What does it cost to align the spins of Kr¹⁶⁺?

Kr¹⁶⁺ (calcium-like krypton) has 20 electrons and a fixed nucleus, with H = Σᵢ(−½∇ᵢ² − 36/rᵢ) + W (continuum, nonrelativistic, atomic units), where W sums 1/rᵢⱼ over 190 pairs. Bound the lowest energy E(S) at total spin S = 0, 2, 3, 4, 5, 6, 8, 9 and 10, and compare it with the ground state's, E₀.

Bounds, including those on the percentage cost of full polarization, are rounded outwards (lower ones down, upper ones up). Gaps and percentages come from the printed numbers.

The Hartree–Fock determinant [Ar] 3d² ³F gives E₀ ≤ −2622.6. A multiplet of spin S or more has a component with 10 + S electrons up and 10 − S down, which fill levels separately. Without W, shell n holds n² of each at −648/n²:

S | up, by shell | down, by shell | Σ 1/(2n²) | E(S) ≥
0 | 1 + 4 + 5 | 1 + 4 + 5 | 23/9 | −3312.0
2 | 1 + 4 + 7 | 1 + 4 + 3 | 23/9 | −3312.0
3 | 1 + 4 + 8 | 1 + 4 + 2 | 23/9 | −3312.0
4 | 1 + 4 + 9 | 1 + 4 + 1 | 23/9 | −3312.0
5 | 1 + 4 + 9 + 1 | 1 + 4 | 81/32 | −3280.5
6 | 1 + 4 + 9 + 2 | 1 + 3 | 39/16 | −3159.0
8 | 1 + 4 + 9 + 4 | 1 + 1 | 9/4 | −2916.0
9 | 1 + 4 + 9 + 5 | 1 | 69/32 | −2794.5
10 | 1 + 4 + 9 + 6 | 0 | 27/16 | −2187.0

This already excludes S = 10 for the ground state. Smearing the 20 electrons to Gaussians of width s lowers their repulsion, and their difference from a screening charge (charges q shaped like exp(−r²/a²)) has a positive Coulomb energy. Dropping that square gives Onsager's inequality W ≥ Σᵢu(rᵢ) − D, with u(r) = maxₛ[Σq erf(r/√(a² + s²))/r − 1/(√(2π)s)] and D = ΣΣqq′/√(π(a² + a′²)). That leaves independent electrons, whose lowest levels we add up. In −½∇² − 36/r + u with no condition on the spin, (q, a) = (1.7, 0.042), (5.7, 0.12), (5.5, 0.29), (7, 0.49) gives D ≤ 644.54 and, per electron, the lower bounds 1s² −543.81, 2s² −91.36, 2p⁶ −85.69, 3s² −28.61, 3p⁶ −26.51, 3d² −22.86, so E₀ ≥ −2046.48 − 644.54 ≥ −2691.1.

Refitting the screening for each S, and taking a determinant of that spin, brackets each excitation energy:

S | determinant | E(S) ≤ | E(S) ≥ | E(S) − E₀
0 | [Ar] 3d² | −2622.3 | −2691.1 | 0 to 68.8
2 | [Ne] 3s² 3p⁵ 3d³ | −2619.2 | −2687.3 | 0 to 71.9
3 | [Ne] 3s² 3p⁴ 3d⁴ | −2616.1 | −2683.8 | 0 to 75.0
4 | [Ne] 3s² 3p³ 3d⁵ | −2613.2 | −2680.0 | 0 to 77.9
5 | [Ne] 3s 3p³ 3d⁵ 4s | −2599.8 | −2664.8 | 0 to 91.3
6 | 1s² 2s² 2p⁵ 3s 3p³ 3d⁵ 4s 4p | −2529.6 | −2590.1 | 32.5 to 161.5
8 | 1s² 2s² 2p³ 3s 3p³ 3d⁵ 4s 4p³ | −2381.3 | −2431.8 | 190.8 to 309.8
9 | 1s² 2s 2p³ 3s 3p³ 3d⁵ 4s 4p³ 4d | −2297.6 | −2342.8 | 279.8 to 393.5
10 | 1s 2s 2p³ 3s 3p³ 3d⁵ 4s 4p³ 4d² | −1752.1 | −1784.6 | 838.0 to 939.0

Here are the certificates for four of these rows. For S = 5, (q, a) = (1.6, 0.041), (5.4, 0.12), (6.7, 0.27), (6.2, 0.55) and D ≤ 639.32 (the unrounded sum of self-energies near 24.9, 96.9, 66.3, 27.9 and cross terms near 76.9, 44.3, 20.3, 138, 67.1, 76.5). For S = 6, (q, a) = (1.7, 0.042), (4.8, 0.12), (7.9, 0.29), (5.6, 0.65) and D ≤ 602.14 (the unrounded sum of self-energies near 27.5, 76.6, 85.9, 19.2 and cross terms near 72.4, 51.7, 16.5, 136, 45.9, 70.1). For S = 9, (q, a) = (1.7, 0.043), (3.1, 0.12), (8.1, 0.31), (7.1, 0.78) and D ≤ 476.73 (the unrounded sum of self-energies near 26.8, 31.9, 84.4, 25.8 and cross terms near 46.7, 49.6, 17.4, 85.2, 31.5, 77.3). For S = 10, (q, a) = (1.1, 0.057), (3.1, 0.13), (8.3, 0.32), (7.5, 0.78) and D ≤ 423.87 (the unrounded sum of self-energies near 8.47, 29.5, 85.9, 28.8 and cross terms near 27.1, 31.7, 11.9, 84.1, 33.2, 83.3). Lower bounds on the filled levels:

subshell | S = 5 | S = 6 | S = 9 | S = 10
1s | 1↑ 1↓ −544.77 | 1↑ 1↓ −548.71 | 1↑ 1↓ −564.24 | 1↑ −577.52
2s | 1↑ 1↓ −91.49 | 1↑ 1↓ −93.95 | 1↑ −103.01 | 1↑ −107.08
2p | 3↑ 3↓ −85.89 | 3↑ 2↓ −88.66 | 3↑ −98.88 | 3↑ −103.89
3s | 1↑ −28.82 | 1↑ −29.66 | 1↑ −33.08 | 1↑ −34.21
3p | 3↑ −26.72 | 3↑ −27.63 | 3↑ −31.32 | 3↑ −32.63
3d | 5↑ −23.02 | 5↑ −24.04 | 5↑ −28.22 | 5↑ −29.52
4s | 1↑ −13.45 | 1↑ −13.68 | 1↑ −14.82 | 1↑ −15.16
4p | empty | 1↑ −12.87 | 3↑ −14.07 | 3↑ −14.45
4d | empty | empty | 1↑ −12.77 | 2↑ −13.12

So E(5) ≥ −2025.39 − 639.32 ≥ −2664.8, E(6) ≥ −1987.92 − 602.14 ≥ −2590.1, E(9) ≥ −1866.07 − 476.73 ≥ −2342.8 and E(10) ≥ −1360.72 − 423.87 ≥ −1784.6. As −2590.1 > −2622.6, every ground state of Kr¹⁶⁺ has S ≤ 5. S = 5 is not excluded: its determinant is 22.8 above the best one, but its gap is 65.0. Between neighbouring rows the bounds prove E(5) < E(6), E(6) < E(8), E(8) < E(9) and E(9) < E(10).

Each gap, split by evaluating the steps in the determinant, against its exchange energy X (uncertified):

S | gap | smearing loss | dropped square | the rest | X | gap/X
0 | 68.8 | 30.9 | 37.2 | 0.7 | 76.4 | 0.90
2 | 68.1 | 30.6 | 36.8 | 0.7 | 76.9 | 0.89
3 | 67.7 | 30.1 | 36.8 | 0.8 | 77.5 | 0.87
4 | 66.8 | 29.7 | 36.3 | 0.8 | 78.4 | 0.85
5 | 65.0 | 28.8 | 35.3 | 0.9 | 78.2 | 0.83
6 | 60.5 | 26.7 | 33.3 | 0.5 | 74.9 | 0.81
8 | 50.5 | 22.3 | 27.8 | 0.4 | 70.2 | 0.72
9 | 45.2 | 19.7 | 25.0 | 0.5 | 69.3 | 0.65
10 | 32.5 | 12.0 | 20.0 | 0.5 | 61.3 | 0.53

From S = 0 to 10 the antiparallel pairs, which no Fermi hole keeps apart, go from 100 to 0, and the smearing loss from 40% to 20% of X. Full polarization costs between 31.9% and 34.9% of the total binding energy.